Moment hierarchy for a compass-type model on the J₁–J₂ square lattice, K = (1, 0.6)

Spins 1/2 with Pauli matrices σ = (X, Y, Z) sit on the infinite J₁–J₂ square lattice. Its 2D cell has two sites (A1, A2), and A2(1,0) is A2 shifted by (1,0) cells. Each cell's eight bonds form two symmetry classes:
class 1, K₁ = 1: x-bonds A1–A2, A1–A2(1,0), A1–A2(0,1), A1–A2(1,1) (first neighbours, making a connected net)
class 2, K₂ = 0.6: y-bonds A1–A1(1,0), A1–A1(0,1); z-bonds A2–A2(1,0), A2–A2(0,1) (second neighbours, making separate nets)
H = Σ K σᵞᵢσᵞⱼ counts each bond once. Here γ is the bond's own axis. Bound the ground-state energy per site, e.

Bounds and proved ranges are rounded outwards (lower ends down, upper ends up), and a tiny safety margin can shift even round values. Gaps and percentages come from the printed numbers.

Let k₁, k₂ be the means of ⟨σᵞσᵞ⟩ over each class. Then e = 2k₁ + 1.2 k₂. A symmetry that permutes the bonds' axes permutes X, Y and Z with them, by a rotation that includes time reversal if the permutation is odd. Squares give a first bound. Products are symmetrized, so that anticommuting strings cancel, and a string outside H is bounded by ±1.
Call A1 site 0 and A2, A2(1,0), A2(0,1), A2(1,1), A1(1,0), A1(−1,0), A1(0,1), A1(0,−1) sites 1 to 8, with T₁ = X₀X₁+X₀X₂+X₀X₃+X₀X₄ and T₂ = Y₀Y₅+Y₀Y₆+Y₀Y₇+Y₀Y₈. For V = 4.7 + T₁ + 0.6 T₂,
  0 ≤ V² = 22.09 + 9.4 T₁ + 5.64 T₂ + T₁² + 1.2 T₁T₂ + 0.36 T₂².
On average T₁ = 4k₁, T₂ = 4k₂, T₁² ≤ 16, T₁T₂ = 0 and T₂² ≤ 16, so 37.6 k₁ + 22.56 k₂ ≥ −43.85.
Multiplying by 5/94 gives e ≥ −2.3325.

Any state bounds e from above. These repeat a unit along the given cell vectors, perhaps with commuting or disjoint gates on top, so that interval arithmetic can evaluate them on the infinite lattice.
optimized unit | repeated by | e ≤
two unentangled spins | (1,0) (0,1) | −2 + 10⁻⁶
two spins with 8 commuting gates exp(−iθSᶻSᶻ), one a bond, in local axes | (1,0) (0,1) | −2.0446
one 16-site cluster | (2,2) (2,−2) | −2.0257
one 16-site cluster joined by three 4-site gates | (2,−2) (1,3) | −2.0358

The matrix ⟨P†Q⟩ over any list of operators is positive semidefinite in every state. A ground state averaged over symmetries keeps its energy, so entries can be equated under translations and 16 point operations, and many vanish or coincide by spin symmetries and time reversal. Optimizing over the remaining entries, or moments, is a semidefinite program, whose dual certificate is verified in interval arithmetic. The list is centred on A1, with 1 included, and reach is the sum of an operator's sites' distances from the centre, in bonds. For example, with A1, A2, A1(1,0), A2(1,0) as sites 0 to 3, the matrix's real part includes
P \ Q | X₀ | X₁ | X₃ | iZ₀Y₂
X₀ | 1 | k₁ | k₁ | k₂
X₁ | k₁ | 1 | ⟨X₁X₃⟩ | 0
X₃ | k₁ | ⟨X₁X₃⟩ | 1 | 0
iZ₀Y₂ | k₂ | 0 | 0 | 1

rung | operators added (how many) | moments | e ≥ | relative gap to −2.0446 | uncertified k₁, k₂ | seconds
1 | X, Y, Z to reach 1 (27); H's own bond strings to reach 1 (8) | 11 | −2.3324 | 14% | −0.86, −0.51 | <0.1
2 | X, Y, Z to reach 3 (147); H's own bond strings to reach 3 (52) | 110 | −2.3324 | 14% | −0.86, −0.51 | <0.1
3 | other Pauli strings on bonds to reach 2 (160) | 225 | −2.0579 | 0.65% | −0.97, −0.11 | 0.2
4 | products of spins two steps apart to reach 2 (288) | 729 | −2.0509 | 0.31% | −0.97, −0.09 | 0.8
5 | three-spin products to reach 2 (756) | 1387 | −2.0477 | 0.15% | −0.97, −0.09 | 5
6 | X, Y, Z to reach 4 (243); H's own bond strings to reach 6 (156); other Pauli strings on bonds to reach 6 (1248); products of spins two steps apart to reach 3 (648) | 6550 | −2.0469 | 0.11% | −0.97, −0.08 | 94
Three-spin products live on connected triples.

Starting from rung 5's −2.0477, each group of operators is either dropped or extended by one shell, and the extensions' gains were used to choose rung 6:
operators | e ≥ if dropped | next reach (how many) | moments | e ≥ if extended
X, Y, Z | −2.0480 | 4 (243) | 2382 | −2.0476
H's own bond strings | −2.0480 | 4 (72) | 1489 | −2.0476
other Pauli strings on bonds | −2.0480 | 3 (416) | 1758 | −2.0474
products of spins two steps apart | −2.0489 | 3 (648) | 2111 | −2.0473
three-spin products | −2.0509 | not run | – | –
Dropping three-spin products costs most, 0.0032 or 103% of that rung's gap. Adding other Pauli strings on bonds gained 0.2745 at first, but only 0.0003 of that is lost by dropping them now.

Rung 6 raises the −2.3325 worked out above to −2.0469, with a separate certificate that isn't printed. So −2.0469 ≤ e ≤ −2.0446, which is 0.0446 to 0.0469 below the unentangled state's −2. Diagonalizing 16 sites with periods (2,2) (2,−2) gives an uncertified −2.0491, which the lower bound rules out for the infinite lattice. Minimizing and maximizing a mean under rung 5 and e ≤ −2.0446 bounds it too.
symmetry-averaged mean | rung 6, uncertified | best trial state | proved range
k₁ | −0.974 | −0.978 | −0.986 to −0.956
k₂ | −0.082 | −0.074 | −0.111 to −0.061

At other values of K₂, rung 5 and a state with commuting gates, its repeating unit and angles chosen afresh for each row, give these bounds, beside the rung's uncertified means:
K₂ | e ≥ | e ≤ | relative gap | k₁ | k₂
0 | −2.0001 | −1.9999 | 0.010% | −1.00 | 0.00
0.2 | −2.0051 | −2.0049 | 0.010% | −1.00 | −0.03
0.4 | −2.0205 | −2.0199 | 0.030% | −0.99 | −0.05
0.8 | −2.0909 | −2.0788 | 0.58% | −0.93 | −0.14
1 | −2.1929 | −2.1221 | 3.3% | −0.53 | −0.57
1.4 | −2.9015 | −2.8922 | 0.32% | −0.12 | −0.95